Magnetization steps of spins 1/2 on a ring of 7 diamonds

All 21 sites have spin s = 1/2. H = Σ J Sᵢ·Sⱼ over 35 bonds:
J = 2 on 2–3, 5–6, 8–9, 11–12, 14–15, 17–18, 20–21
J = 1 on 1–2, 1–3, 1–20, 1–21, 2–4, 3–4, 4–5, 4–6, 5–7, 6–7, 7–8, 7–9, 8–10, 9–10, 10–11, 10–12, 11–13, 12–13, 13–14, 13–15, 14–16, 15–16, 16–17, 16–18, 17–19, 18–19, 19–20, 19–21
Bound the lowest energy E(S) of each total spin. With M the total Sᶻ, which M are provably the ground state's in H − hM?

Bounds on E(S) are rounded outwards (lower ones down, upper ones up). Gaps, steps and percentages come from the printed numbers.

The polarized state has E(21/2) = 28×0.25 + 7×0.5 = 10.5. A magnon Σ uᵢS⁻ᵢ lowers this by ε if εuᵢ = Σⱼ J sⱼ(uᵢ − uⱼ). Here Σⱼ J sⱼ is 2 on every site, which leads to ε(ε − 3)⁸(ε⁶ − 9ε⁵ + (61/2)ε⁴ − 48ε³ + 35ε² − (21/2)ε + 7/8)² = 0. The largest ε is 3 (8-fold). Magnons are bosons whose hard cores and SᶻSᶻ repulsion (J > 0) only raise the energy, so E(21/2 − k) ≥ 10.5 − 3k, and ε is the saturation field. A mode with this ε has u = 1 on {2} and −1 on {3}, and 0 elsewhere. Others live on {5,6}, {8,9}, {11,12}, {14,15}, {17,18} and {20,21}. No bond joins these sets, so the bound is attained for k ≤ 7, and M jumps by at least 7 at h = 3.

For S = 9/2, split H − 3M into solvable pieces and their symmetry images, whose minima add up to a lower bound. S(A) sums the spins on the sites A. M′ is a piece's own M:
  0.5 S(1,2,3)² − 1.5M′ is least at spin 1/2: 0.5×0.75 − 1.5×(1/2) = −0.375 [14 images]
Bonds in several pieces get their full J: 2×1 = 2 on 2–3 (and bonds equivalent by symmetry). The pieces' fields total 2×1.5 = 3 on every site. Subtract the squares' s(s+1) terms, 15.75. The sum is −14×0.375 − 15.75 = −21, so at M = S, E(S) ≥ −21 + 3S.

A moment bound minimizes ⟨H⟩ requiring only ⟨O†O⟩ ≥ 0 for spin polynomials O of a given degree (at degree 3, scalars and vectors on connected sites), and that S² acts as S(S+1) in the moments used. From degree 2 it also uses two facts about a sector's lowest state: ⟨[H, Sᵢ·Sⱼ×Sₖ]⟩ = 0, and ⟨[O, [H, O]]⟩ ≥ 0 for O = Σ c Sᵢ·Sⱼ. At S = 9/2 the sizes are 11 (<0.1 s), 341 (0.6 s) and 518 (0.9 s) moments. Certified bounds on E(S), with the pieces retuned for each S:
S | multiplets | magnons ≥ | pieces ≥ | degree 1 ≥ | degree 2 ≥ | degree 3 ≥ | trial ≤
19/2 | 20 | 7.500 | 7.500 | −1.501 | 7.144 | 7.427 | 7.500
17/2 | 189 | 4.500 | 4.500 | −4.215 | 3.897 | 4.344 | 4.500
15/2 | 1120 | 1.500 | 1.500 | −6.643 | 0.811 | 1.324 | 1.500
13/2 | 4655 | −1.500 | −1.500 | −8.786 | −2.115 | −1.655 | −1.500
11/2 | 14,364 | −4.500 | −4.500 | −10.643 | −4.930 | −4.598 | −4.500
9/2 | 33,915 | −7.500 | −7.500 | −12.215 | −7.684 | −7.527 | −7.500
7/2 | 62,016 | −10.500 | −10.500 | −13.501 | −10.501 | −10.501 | −10.500
5/2 | 87,210 | −13.500 | −10.500 | −14.501 | −10.501 | −10.501 | −10.499
3/2 | 90,440 | −16.500 | −10.500 | −15.215 | −10.501 | −10.501 | −10.499
1/2 | 58,786 | −19.500 | −10.500 | −15.643 | −10.501 | −10.501 | −10.499

Relative to the spectrum's width, about 10.5 + 10.5 = 21, the worst gaps to the trial energies are 43% for magnons (at S = 1/2), mere rounding for pieces, 43% for degree 1 (at S = 19/2), 3.3% for degree 2 (at S = 15/2) and 0.84% for degree 3 (at S = 15/2).

M = S is lowest wherever its trial energy − hS is below the lower bound − hS′ of every other spin S′. That proves these steps below saturation:
  M = 7/2 between h = −10.5 + 10.5 = 0 and −7.5 + 10.5 = 3
This, at 1/3 of the full M, spans 100% of the saturation field. The table leaves M = 1/2, 3/2 and 5/2 undecided.